The order of the levels of a string-breaking potential for bottomonium

In the continuum in three dimensions, H = −0.2∇² + V(r), in GeV and GeV⁻¹, for two quarks of mass 5, with V(r) = −0.5/r + (1 − e^(−0.2r)). A level's label starts with its number of radial nodes plus one. In what order do the lowest levels come, and how short a proof does each step have?

Bounds are rounded outwards (lower ones down, upper ones up), and each staircase's heights away from the curve that it bounds, sometimes with an extra margin. Gaps between levels come from the printed numbers.

At a fixed energy ε, w = √r times the radial function obeys w″ = Qw in the variable ln r, with Q = (ℓ + ½)² + 5r²(V − ε). By Sturm's theorem its zeros count the sector's levels below ε, and raising Q can only remove zeros. So a staircase above Q can prove that one level is below ε, and a staircase below Q that the next is above. The table lists consecutive levels from a validated integration, with the running number of states, not counting spin. It then gives the gap to the next level, between the middles of their intervals and relative to the lower one's binding energy below V(∞) = 1, a separating ε, and the fewest steps found for the two staircases, with at most 60 each and round radii.

level | E between | states | gap | ε | steps
1s | −0.127 and −0.126 | 1 | 39% | 0.1 | 6 + 2
1p | 0.3121 and 0.3122 | 4 | 9.7% | 0.33 | 27 + 18
2s | 0.3786 and 0.3787 | 5 | 21% | 0.47 | 11 + 5
1d | 0.5097 and 0.5098 | 10 | 12% | 0.53 | 16 + 13
2p | 0.5680 and 0.5681 | 13 | 11% | 0.59 | 29 + 47
3s | 0.6139 and 0.6140 | 14 | 7.7% | 0.635 | 54 + 19
1f | 0.6438 and 0.6439 | 21 | 12% | 0.66 | 15 + 13
2d | 0.6881 and 0.6882 | 26 | 13% | 0.71 | 20 + 32
3p | 0.7285 and 0.7286 | 29 | – | – | –

Two of these pairs of staircases are written out below. On a step of height ±k², let a be k times its length in ln r. Then y = w′/w becomes k(y + k tanh a)/(k + y tanh a) for +k², and k(y − k tan a)/(k + y tan a) for −k². A finite first step starts w at y = k, and the last step adds a zero if it's entered with y < −k. A wall is an infinitely high step, which starts w at zero or ends the count. Each row gives the radius where a step ends, its height (proved in interval arithmetic), a, the new y and the zeros so far. The proof itself uses unrounded a and y.

For 1d < 0.53, Q = 6.25 − 2.5r + 2.35r² − 5r²e^(−0.2r), and a staircase above Q must give at least one zero:
r | height | a | y | zeros
0.81 | 6.26 | – | 2.502 | 0
1.15 | 2.98 | 0.6050 | 1.926 | 0
1.4 | 1.23 | 0.2182 | 1.576 | 0
1.65 | −0.05 | 0.03674 | 1.245 | 0
1.85 | −1.26 | 0.1284 | 0.9625 | 0
2.05 | −2.15 | 0.1505 | 0.6731 | 0
2.3 | −2.94 | 0.1973 | 0.3063 | 0
2.55 | −3.76 | 0.2001 | −0.08421 | 0
3.4 | −4.36 | 0.6007 | −1.558 | 0
3.8 | −3.08 | 0.1952 | −2.310 | 0
4.2 | −0.87 | 0.09335 | −3.122 | 0
4.6 | 2.32 | 0.1386 | −4.057 | 0
5.1 | 7.73 | 0.2869 | −5.536 | 0
5.9 | 19.83 | 0.6489 | −10.31 | 0
8.1 | 75.27 | 2.749 | 9.540 | 1
∞ | wall | – | – | 1

For 2p > 0.53, Q = 2.25 − 2.5r + 2.35r² − 5r²e^(−0.2r), and a staircase below Q must give at most one zero:
r | height | a | y | zeros
0.37 | 1.01 | – | 1.005 | 0
0.55 | 0.23 | 0.1901 | 0.7858 | 0
0.71 | −0.53 | 0.1859 | 0.5394 | 0
0.88 | −1.38 | 0.2522 | 0.2117 | 0
1.05 | −2.26 | 0.2655 | −0.1899 | 0
1.25 | −3.29 | 0.3162 | −0.8112 | 0
1.45 | −4.31 | 0.3081 | −1.681 | 0
1.75 | −5.72 | 0.4498 | −4.292 | 0
4 | −8.8 | 2.452 | −0.8426 | 1
4.6 | −6.1 | 0.3452 | −1.973 | 1
5.2 | −1.69 | 0.1594 | −2.886 | 1
6.2 | 5 | 0.3933 | −3.962 | 1
∞ | 21.46 | – | k ≈ 4.632 | 1

For 1f < 0.66, Q = 12.25 − 2.5r + 1.7r² − 5r²e^(−0.2r), and a staircase above Q must give at least one zero:
r | height | a | y | zeros
1.4 | 12.26 | – | 3.501 | 0
1.85 | 4.68 | 0.6029 | 2.493 | 0
2.2 | 1.63 | 0.2212 | 1.944 | 0
2.5 | −0.6 | 0.09902 | 1.495 | 0
2.8 | −2.32 | 0.1726 | 1.049 | 0
3.1 | −3.81 | 0.1987 | 0.5924 | 0
3.4 | −5.01 | 0.2068 | 0.1164 | 0
4.4 | −5.88 | 0.6252 | −1.579 | 0
4.8 | −4.69 | 0.1884 | −2.314 | 0
5.2 | −2.56 | 0.1281 | −3.096 | 0
5.7 | 1.28 | 0.1039 | −4.157 | 0
6.3 | 7.69 | 0.2775 | −5.732 | 0
7.2 | 20.97 | 0.6115 | −10.18 | 0
9.7 | 80.35 | 2.672 | 10.42 | 1
∞ | wall | – | – | 1

For 2d > 0.66, Q = 6.25 − 2.5r + 1.7r² − 5r²e^(−0.2r), and a staircase below Q must give at most one zero:
r | height | a | y | zeros
0.88 | 2.1 | – | 1.449 | 0
1.15 | 0.3 | 0.1466 | 1.104 | 0
1.35 | −1 | 0.1603 | 0.7994 | 0
1.6 | −2.7 | 0.2792 | 0.2882 | 0
1.85 | −4.4 | 0.3045 | −0.3558 | 0
2.1 | −6 | 0.3105 | −1.198 | 0
2.55 | −8.6 | 0.5694 | −4.163 | 0
4.8 | −12.6 | 2.245 | 0.1124 | 1
5.4 | −10.7 | 0.3853 | −1.198 | 1
6 | −7.2 | 0.2827 | −2.271 | 1
6.7 | −1.8 | 0.1480 | −3.306 | 1
7.7 | 7 | 0.3681 | −4.242 | 1
∞ | 24.2 | – | k ≈ 4.919 | 1